Is there a gap in a qutrit chain with the moves 01 ↔ 10, 11 ↔ 20 and 12 ↔ 21?

Each site of an infinite chain has the states |0⟩, |1⟩, |2⟩, and H = Σhᵢ, where hᵢ acts on 2 consecutive sites as P₁ + P₂ + P₃ + (1/2)P₄, with orthogonal projectors on
P₁: |01⟩ − 2|10⟩
P₂: |11⟩ − |20⟩
P₃: |12⟩ + 2|21⟩
P₄: |02⟩
Bound Δ, the infimum of the positive spectrum over all finite defects and domain walls between zero-energy states.

All bounds are rounded outwards (lower ones down, upper ones up). The percentage width comes from the printed bounds.

The moves conserve the count N(1) + 2N(2). Up to period 3, the repeating patterns on which no term acts are 0 and 2.

Upper bounds. H maps a finite defect in such patterns only to other shapes and positions of it, and any positive level among these is at least Δ (z is the Bloch phase per step, tried at ±1). A search of hundreds of defects for low levels gave these examples:
- …000 222… cannot move. On it H = 1/2.
- …000 1 000… only hops, in steps of 1. On it 5H = 5 − 2z − 2z⁻¹. At z = 1 this is 1/5.
- …000 1 222… reaches more than 1000 shapes. Keeping 3, 10, 40, 200, 1000 of them, always adding the narrowest neighbour (widths up to 2, 6, 21, 101, 501), and minimizing ⟨H²⟩/⟨H⟩, which ignores zero modes, gives Δ ≤ 0.304, 0.1400, 0.1399, 0.1399, 0.1399.

On 3 sites, h₁+h₂ splits the strings on which it acts into connected classes:
001 010 100 (and 1 more with this spectrum): [[1,−2,0], [−2,5,−2], [0,−2,4]]/5, eigenvalues 0, 3/5, 7/5
002 (and 1 more with this spectrum): 1/2
011 020 101 110 200 (and 1 more with this spectrum): [[7,−5,−4,0,0], [−5,10,0,0,0], [−4,0,10,−4,0], [0,0,−4,13,−5], [0,0,0,−5,5]]/10, characteristic polynomial 100x⁵ − 450x⁴ + 709x³ − 460x² + 111x − 8, eigenvalues 0.126, 0.279, 0.902, 1.41, …
012 021 102: [[4,4,−4], [4,13,0], [−4,0,13]]/10, characteristic polynomial (10x − 13)(10x² − 17x + 2), eigenvalues (17 − √209)/20, 13/10, (17 + √209)/20
111 120 201 210: [[10,−5,−5,0], [−5,7,0,4], [−5,0,7,−4], [0,4,−4,16]]/10, characteristic polynomial (10x² − 17x + 2)(10x² − 23x + 8), eigenvalues (17 − √209)/20, (23 − √209)/20, (17 + √209)/20, (23 + √209)/20

Lower bounds. Let εₘ be the least nonzero level of m consecutive terms with open ends. Terms more than 1 apart commute, so their products are ≥ 0, and ‖h‖ ≤ 1. Squaring the block and adding its translates, as Knabe did, then gives Δ ≥ (mεₘ − 1)/(m − 1), which no length below makes positive. Gosset and Mozgunov's weights j(m + 1 − j) on the terms give (28/27)(ε₆ − 3/28) at m = 6. More flexibly, a semidefinite program makes Σᵢⱼhᵢhⱼ/(m − |i − j|) − γΣhᵢ/m + Y⊗1 − 1⊗Y ≥ 0 on the block, where Y acts on the excited states of m − 1 terms, within each class of strings that they connect. Over all translates Y cancels and only distant products are missing, so H² ≥ γH and Δ ≥ γ.
m | largest matrix | εₘ ≥ | in the class of | Gosset–Mozgunov | unknowns in Y | γ | seconds
2 | 5 | 0.1263 | 011 | none | 4 | fails (≈ −0.59) | 0.02
3 | 12 | 0.1328 | 0012 | none | 54 | 0.0995 | 0.06
4 | 30 | 0.1334 | 00012 | none | 371 | 0.121 | 0.2
5 | 76 | 0.1335 | 000012 | none | 2625 | 0.1362 | 4
6 | 196 | 0.1335 | 0000012 | 0.0273 | – | not run | 0.2

What mattered at m = 4. Each version of that inequality is limited by a worst block state (uncertified), whose products at distance 0, 1, … add up to about the best γ, in units of its energy. With Y = 0 it has 16, 34, 34, 16% of its energy on successive terms (averaged over degenerate states), whereas Y forces equal shares.
version | % of its energy in the leading parts of h | products by distance | γ
Y = 0 | P₄: 46.2, P₂: 32.8, P₁: 10.5, P₃: 10.5 | 0.769, −0.827, 0.002, 0.0001 | none
no products beyond distance 1 | P₂: 32, P₁: 25, P₃: 25, P₄: 18 | 0.907, −1.003 | none
full | P₄: 70, P₁: 15, P₃: 15 | 0.651, −0.551, 0.021, 0.001 | 0.121

So 0.1362 ≤ Δ ≤ 0.1399, a width of 2.6% of the upper bound.